The vorticity at which a superconducting disc nucleates in a non-uniform field

The linearized Ginzburg–Landau operator H = (−i∇ − A)² − 16r² acts on the continuum disc r < 1, with ∂ψ/∂r = 0 at r = 1. The field is B = −2 + 4r², so A_φ = −r + r³. Which angular factor e^(imφ) has the lowest level E, and what is E?

Bounds are rounded outwards (lower ones down, upper ones up). Gaps come from the printed numbers.

The enclosed flux is Φ = −r² + r⁴ quanta, and sector m has the potential (m − Φ)²/r² − 16r². Since −0.25 ≤ Φ ≤ 0, any m < −1 or m > 0 has a higher potential everywhere than the nearer of those two, and can't be lowest. Put x = r² and write the radial function as r^|m| f(x). For f > 0 obeying the boundary conditions, a sector's lowest level lies within the range of Hf/f (Barta). When its numerator and denominator are expanded in x^j(1 − x)^(n − j), with n the larger degree, Hf/f is a weighted mean of the ratios of their coefficients. Numerical solutions suggest separating the sectors at −8.1.

m = 0: Hf = −4x f″ − 4f′ − (15x + 2x² − x³)f, with f′(1) = 0.
  f = 3 + 7x + 2x² − 5x³ + x⁴, f′ = 7 + 4x − 15x² + 4x³,
  Hf/f = (−28 − 77x + 69x² − 105x³ + 78x⁴ − 3x⁵ − 7x⁶ + x⁷)/(3 + 7x + 2x² − 5x³ + x⁴).
The ratios are −28/3 ≈ −9.33, −273/28 ≈ −9.75, −981/107 ≈ −9.17, −1895/215 ≈ −8.81, −2172/246 ≈ −8.83, −1452/161 ≈ −9.02, −512/56 ≈ −9.14, −72/8 ≈ −9.00, all below −8.1.

m = −1: Hf = −4x f″ − 8f′ − (2 + 13x + 2x² − x³)f, with f′(1) = −½f(1).
  f = 9 + 6x − 2x² − 5x³ + 2x⁴, f′ = 6 − 4x − 15x² + 8x³,
  Hf/f = (−66 − 81x + 148x² − 127x³ + 71x⁴ − 18x⁵ − 9x⁶ + 2x⁷)/(9 + 6x − 2x² − 5x³ + 2x⁴).
The ratios are −66/9 ≈ −7.33, −543/69 ≈ −7.87, −1724/223 ≈ −7.73, −2912/390 ≈ −7.47, −2887/397 ≈ −7.27, −1688/235 ≈ −7.18, −548/75 ≈ −7.31, −80/10 ≈ −8.00, all above −8.1.

So the ground state has m = 0. Polynomials fitted to flatten Hf/f about the numerical energies, checked exactly, for it and for m = −1, which lies about 1.55 higher:
degree | E ≥ | E ≤ | m = −1 level ≥ | ≤ | E's gap/splitting | seconds
3 | −9.30 | −8.61 | −7.78 | −7.17 | 0.45 | 0.01
4 | −9.14 | −8.96 | −7.517 | −7.488 | 0.12 | 0.02
6 | −9.0548 | −9.0525 | −7.50324 | −7.50282 | 0.0015 | 0.03
8 | −9.053649 | −9.053629 | −7.5030314 | −7.5030279 | 1.3e-5 | 0.03
11 | −9.0536391470 | −9.0536391453 | −7.5030296865 | −7.5030296850 | 1.1e-9 | 0.04

The candidate sectors' lowest levels are about −7.503 (m = −1) and −9.054 (m = 0).

The lowest sector as B is scaled:
factor | m | lower | upper
0.3 | 0 | −9.1185 | −9.1184
0.55 | 0 | −9.1034 | −9.1033
0.85 | 0 | −9.0734 | −9.0733
1 | 0 | −9.0537 | −9.0536
1.1 | 0 | −9.0387 | −9.0386